Matching powers in a factorization for a sextic double well

(a) A particle on the line has H = −d²/dx² + V with V = x⁶ − 3x³ − 9x²/4 (ħ²/2m = 1). E₀ is its lowest energy. Choose the factorization so as to cancel as much of V as possible. Does it give E₀ exactly?
(b) As in (a), with V = 4x⁶ − 6x³ − 21x²/4.
(c) As in (a), with V = 9x⁶ − 9x³ − 33x²/4.

Bounds are rounded outwards (lower ones down, upper ones up). Gaps and percentages come from the rounded numbers as printed.

(a) For real W(x), integrating ‖ψ′ + Wψ‖² by parts gives H = A†A + U, with A = d/dx + W and U = V + W′ − W². As A†A ≥ 0, E₀ ≥ inf U, and a number lies under U if the difference can be written with no negative term. Take W = ax³ + bx² + kx + s, and cancel the coefficients in U of
  x⁶: 1 − a² = 0, take a = 1
  x⁵: −2ab = −2b = 0, so b = 0
  x⁴: −2ak − b² = −2k = 0, so k = 0
  x³: −2as − 2bk − 3 = −2s − 3 = 0, so s = −3/2

With W = x³ − 3/2,
  W′ = 3x² and W² = x⁶ − 3x³ + 9/4
  U = 3x²/4 − 9/4
  U + 9/4 = 3x²/4 ≥ 0
so E₀ ≥ −9/4 = −2.25, though not with equality, as U isn't constant.

It pays to cancel less. For W = 29x³/30 − 37/30,
  W′ = 29x²/10 and W² = 841x⁶/900 − 1073x³/450 + 1369/900
  U = 59x⁶/900 − 277x³/450 + 13x²/20 − 1369/900
  U + 1369/900 = 59x⁶/900 − 277x³/450 + 13x²/20 = (59/900)x²(x² − 7/4)² + (413/1800)x²(x − 554/413)² + 24041x²/660800 ≥ 0
so E₀ ≥ −1369/900 > −1.53.

Upper bound. The mean energy of any trial state is at least E₀. Take ψ = φ = e^(−2(x − 1)²), so that ψ′/φ = 4 − 4x. Averaging over the normalized φ², x is Gaussian with mean 1 and variance 1/8, so ⟨x⟩ = 1, ⟨x²⟩ = 9/8, ⟨x³⟩ = 11/8 and ⟨x⁶⟩ = 1847/512. Then
  kinetic = ⟨16x² − 32x + 16⟩ = 18 − 32 + 16 = 2
  potential = ⟨x⁶ − 3x³ − 9x²/4⟩ = 1847/512 − 33/8 − 81/32 = −1561/512
and E₀ ≤ 2 − 1561/512 = −537/512 < −1.04.

So −1.53 ≤ E₀ ≤ −1.04, a gap of 12% of the zero-point energy (4.17). Numerically (uncertified) E₀ ≈ −1.410. On the same scale the lower bounds −2.25 and −1.53 miss it by 20% and 2.9%, and the upper by 8.9%.

(b) Take W = ax³ + bx² + kx + s, and cancel the coefficients in U of
  x⁶: 4 − a² = 0, take a = 2
  x⁵: −2ab = −4b = 0, so b = 0
  x⁴: −2ak − b² = −4k = 0, so k = 0
  x³: −2as − 2bk − 6 = −4s − 6 = 0, so s = −3/2

With W = 2x³ − 3/2,
  W′ = 6x² and W² = 4x⁶ − 6x³ + 9/4
  U = 3x²/4 − 9/4
  U + 9/4 = 3x²/4 ≥ 0
so E₀ ≥ −9/4 = −2.25, though not with equality, as U isn't constant.

It pays to cancel less. For W = 59x³/30 − 4/3,
  W′ = 59x²/10 and W² = 3481x⁶/900 − 236x³/45 + 16/9
  U = 119x⁶/900 − 34x³/45 + 13x²/20 − 16/9
  U + 16/9 = 119x⁶/900 − 34x³/45 + 13x²/20 = (119/900)x²(x² − 4/3)² + (238/675)x²(x − 15/14)² + 577x²/56700 ≥ 0
so E₀ ≥ −16/9 > −1.78.

Upper bound. Take ψ = φ = e^(−5(x − 3/4)²/2), so that ψ′/φ = 15/4 − 5x. Averaging over the normalized φ², x is Gaussian with mean 3/4 and variance 1/10, so ⟨x⟩ = 3/4, ⟨x²⟩ = 53/80, ⟨x³⟩ = 207/320 and ⟨x⁶⟩ = 94281/102400. Then
  kinetic = ⟨25x² − 75x/2 + 225/16⟩ = 265/16 − 225/8 + 225/16 = 5/2
  potential = ⟨4x⁶ − 6x³ − 21x²/4⟩ = 94281/25600 − 621/160 − 1113/320 = −94119/25600
and E₀ ≤ 5/2 − 94119/25600 < −1.17.

So −1.78 ≤ E₀ ≤ −1.17, a gap of 11% of the zero-point energy (5.66). Numerically (uncertified) E₀ ≈ −1.715. On the same scale the lower bounds −2.25 and −1.78 miss it by 9.5% and 1.1%, and the upper by 9.6%.

(c) Take W = ax³ + bx² + kx + s, and cancel the coefficients in U of
  x⁶: 9 − a² = 0, take a = 3
  x⁵: −2ab = −6b = 0, so b = 0
  x⁴: −2ak − b² = −6k = 0, so k = 0
  x³: −2as − 2bk − 9 = −6s − 9 = 0, so s = −3/2

With W = 3x³ − 3/2,
  W′ = 9x² and W² = 9x⁶ − 9x³ + 9/4
  U = 3x²/4 − 9/4
  U + 9/4 = 3x²/4 ≥ 0
so E₀ ≥ −9/4 = −2.25, though not with equality, as U isn't constant.

It pays to cancel less. For W = 74x³/25 − 69/50,
  W′ = 222x²/25 and W² = 5476x⁶/625 − 5106x³/625 + 4761/2500
  U = 149x⁶/625 − 519x³/625 + 63x²/100 − 4761/2500
  U + 953/500 = 149x⁶/625 − 519x³/625 + 63x²/100 + 1/625 = x²(x − 1)²[(149/625)(x + 1)² + 22381/59375] + (5929/59375)x²(x − 59/154)² + 1/625 ≥ 0
so E₀ ≥ −953/500 > −1.91.

Upper bound. Take ψ = φ = e^(−3(x − 2/3)²), so that ψ′/φ = 4 − 6x. Averaging over the normalized φ², x is Gaussian with mean 2/3 and variance 1/12, so ⟨x⟩ = 2/3, ⟨x²⟩ = 19/36, ⟨x³⟩ = 25/54 and ⟨x⁶⟩ = 22501/46656. Then
  kinetic = ⟨36x² − 48x + 16⟩ = 19 − 32 + 16 = 3
  potential = ⟨9x⁶ − 9x³ − 33x²/4⟩ = 22501/5184 − 25/6 − 209/48 = −21671/5184
and E₀ ≤ 3 − 21671/5184 = −6119/5184 < −1.18.

So −1.91 ≤ E₀ ≤ −1.18, a gap of 11% of the zero-point energy (6.72). Numerically (uncertified) E₀ ≈ −1.841. On the same scale the lower bounds −2.25 and −1.91 miss it by 6.1% and 1.0%, and the upper by 9.8%.